Spin conditions in density-matrix bounds: HMgSiH₂ with Si–H2 at 1.8 Å, (3e, 5o)

The model geometry is Cs, with these bond lengths in Å: Mg–Si 2.53; Mg–H1 1.71; Si–H2, Si–H3 1.49. Angles: Si–Mg–H1 180°, H2–Si–Mg 125°, H2–Si–H3 107°. From there Si–H2 is set to 1.8 Å, the pieces moving rigidly. H is the Coulomb Hamiltonian of 3 electrons in the 5 natural orbitals of a doublet CASSCF/def2-SVP solution, with 13 inner orbitals kept full. This finite model is defined by its integrals in double precision, and its lower bounds say nothing about the continuum.

Orbitals (main atomic weights; outer means beyond the valence shells):
1: σ(Si–H2); H2 1s 53%, Si 3p 37%
2: Si 3p
3: σ*(Si–H2); H2 1s 45%, Si 3p 38%
4, 5: outer

The determinant Φ with occupations |21000⟩ and unpaired spins up lies at −490.0427 hartree. E is H's lowest doublet eigenvalue, in millihartree (mEh) from there, and −E will be called the correlation energy. How much does each way of imposing the spin tighten the lower bound, and can the bounds order the doublet and the quartet of this H?

Energy bounds are rounded outwards (lower ones down, upper ones up). The gaps and percentages that follow come from the printed numbers, and are rounded up where marked ≤.

⟨H⟩ is linear in the one- and two-electron density matrices (the moments), so its minimum under conditions that every state obeys is a lower bound, here certified in interval arithmetic. The minimizing moments are called the optimum. With annihilators a, occupations n = a†a and their total N, ⟨B†B⟩ ≥ 0 for any linear combination B of monomials aa (D), a†a† (Q) or a†a (G). For aaa (T1) or a†aa (T2), the three-electron terms cancel in ⟨B†B + BB†⟩ ≥ 0. T2′ is ⟨B†B + CC†⟩ ≥ 0, where C is of type a†aa and B adds single annihilators to it.

Full CI (40 doublet functions) gives a state Ψ with the leading weights |21000⟩ 0.972, |01200⟩ 0.020, |01020⟩ 0.0029, |11100⟩ 0.0021, |01002⟩ 0.0011, |10011⟩ 0.00043 and occupations 1.948, 1.000, 0.043, 0.006, 0.003. Ψ proves E ≤ −29.089 and is numerically exact, so a lower bound's gap to that is its own slack. The lowest quartet (led by |11100⟩ 0.993, |11010⟩ 0.0046) is at most 269.401.

With only ⟨X(N − 3)⟩ = 0, for X = 1 or a†a, every spin is admitted. ⟨X(S_z − 1/2)⟩ = 0 admits every S ≥ 1/2. ⟨S²⟩ = 3/4 can also be put on spin-averaged moments. One can also fix ⟨S²⟩ together with any S_z of the doublet. In the top component, S_z = 1/2, which is Ψ's and has 2 ↑ and 1 ↓ electrons, ⟨S₋S₊⟩ = 3/4 − 1/2×3/2 = 0, so ⟨XS₊⟩ = 0 as well.

Lower bounds on E, with gaps over the correlation energy:
imposed | moments | DQG | DQG+T1 | DQG+T1+T2′ | seconds | ⟨S²⟩ at DQG
no spin | 190 | −30.119 (3.5%) | −29.746 (2.3%) | −29.092 (0.010%) | 0.04/0.05/0.3 | 0.76
S², averaged | 190 | −30.096 (3.5%) | −29.715 (2.2%) | −29.092 (0.010%) | 0.03/0.05/0.3 | 0.75
S_z = 1/2 alone | 465 | −29.105 (0.055%) | −29.101 (0.041%) | −29.090 (≤ 0.0035%) | 0.1/0.2/1.0 | 0.75
S², S_z = 1/2, S₊ | 465 | −29.104 (0.052%) | −29.100 (0.038%) | −29.090 (≤ 0.0035%) | 0.1/0.3/1 | 0.75

The top component closes 99% of the averaged DQG gap.

Even in the top component, the DQG optimum violates T2, for example on orbitals 1 [σ(Si–H2)], 2 [Si 3p] and 4, 5 [outer]. Take B₁ = a†₁↓a₅↑a₄↑ and B₂ = a†₄↓a₄↑a₂↑ (braces are anticommutators).
rounded mean of | Ψ | DQG
{B₁†, B₁} = (1−n₁↓)n₄↑n₅↑ + n₁↓(1−n₄↑)(1−n₅↑) = n₁↓ − n₁↓n₄↑ − n₁↓n₅↑ + n₄↑n₅↑ | 0.972645 | 0.972622
{B₂†, B₂} = n₂↑n₄↑(1−n₄↓) + (1−n₂↑)(1−n₄↑)n₄↓ | 0.000172 | 0.000149
{B₁†, B₂} = [n₄↑ + (1−n₄↑)]a†₄↓a†₅↑a₂↑a₁↓ = a†₄↓a†₅↑a₂↑a₁↓ | −0.012311 | −0.012350
In the last column the cross term's size exceeds the Cauchy–Schwarz limit √(0.972622×0.000149) = 0.012038. For B = B₁ + 70B₂, ⟨B†B + BB†⟩ = 0.972622 + 4900×0.000149 − 140×0.012350 = −0.026278, against 0.091905 in Ψ. Alone, this 2×2 block gains next to nothing.

With averaged moments, the DQG optimum violates T1, for example on orbitals 1 [σ(Si–H2)], 3 [σ*(Si–H2)] and 4, 5 [outer]. Take B₁ = a₅↓a₅↑a₃↑, B₂ = a₄↓a₄↑a₃↑ and B₃ = a₃↑a₁↓a₁↑.
rounded mean of | averaged Ψ | DQG
{B₁†, B₁} = n₃↑n₅↑n₅↓ + (1−n₃↑)(1−n₅↑)(1−n₅↓) = 1 − n₃↑ − n₅↑ − n₅↓ + n₃↑n₅↑ + n₃↑n₅↓ + n₅↑n₅↓ | 0.9764 | 0.9762
{B₂†, B₂} = n₃↑n₄↑n₄↓ + (1−n₃↑)(1−n₄↑)(1−n₄↓) | 0.9749 | 0.9747
{B₃†, B₃} = n₁↑n₁↓n₃↑ + (1−n₁↑)(1−n₁↓)(1−n₃↑) | 0.0043 | 0.0031
{B₁†, B₂} = [n₃↑ + (1−n₃↑)]a†₅↑a†₅↓a₄↓a₄↑ = a†₅↑a†₅↓a₄↓a₄↑ | 0.0018 | 0.0020
{B₁†, B₃} = [n₃↑ + (1−n₃↑)]a†₅↑a†₅↓a₁↓a₁↑ = a†₅↑a†₅↓a₁↓a₁↑ | −0.0323 | −0.0352
{B₂†, B₃} = [n₃↑ + (1−n₃↑)]a†₄↑a†₄↓a₁↓a₁↑ = a†₄↑a†₄↓a₁↓a₁↑ | −0.0530 | −0.0538
For B = B₁ + B₂ + 18B₃, the last column gives ⟨B†B + BB†⟩ = 0.9762 + 0.9747 + 324×0.0031 + 2×0.0020 − 36×0.0352 − 36×0.0538 = −0.2447, against 0.2773 in the averaged Ψ.

With averaged moments, the DQG optimum violates T2, for example on orbitals 1 [σ(Si–H2)], 2 [Si 3p] and 3 [σ*(Si–H2)]. Take B₁ = a†₁↓a₃↓a₂↑ and B₂ = a†₁↓a₂↓a₁↑.
rounded mean of | averaged Ψ | DQG
{B₁†, B₁} = (1−n₁↓)n₂↑n₃↓ + n₁↓(1−n₂↑)(1−n₃↓) = n₁↓ − n₁↓n₂↑ − n₁↓n₃↓ + n₂↑n₃↓ | 0.4970 | 0.4973
{B₂†, B₂} = n₁↑(1−n₁↓)n₂↓ + (1−n₁↑)n₁↓(1−n₂↓) | 0.0022 | 0.0001
{B₁†, B₂} = [(1−n₁↓) + n₁↓]a†₂↑a†₃↓a₂↓a₁↑ = a†₂↑a†₃↓a₂↓a₁↑ | −0.0212 | −0.0291
In the last column the cross term's size exceeds the Cauchy–Schwarz limit √(0.4973×0.0001) = 0.0071. For B = B₁ + 11B₂, ⟨B†B + BB†⟩ = 0.4973 + 121×0.0001 − 22×0.0291 = −0.1308, against 0.2968 in the averaged Ψ.

The quartet is bounded with averaged moments and ⟨S²⟩ = 15/4. With the top component's bounds and the two trial energies, that encloses its height above the doublet.
conditions | quartet ≥ | at least | at most
DQG | 269.400 | 269.400 − (−29.089) = 298.489 | 269.401 − (−29.104) = 298.505
DQG+T1 | 269.400 | 269.400 − (−29.089) = 298.489 | 269.401 − (−29.100) = 298.501
DQG+T1+T2′ | 269.400 | 269.400 − (−29.089) = 298.489 | 269.401 − (−29.090) = 298.491
DQG proves that the doublet is the lower of the two in these orbitals, and the last rung pins the splitting to a width of 0.002, or 0.00067% of the trial energies' difference.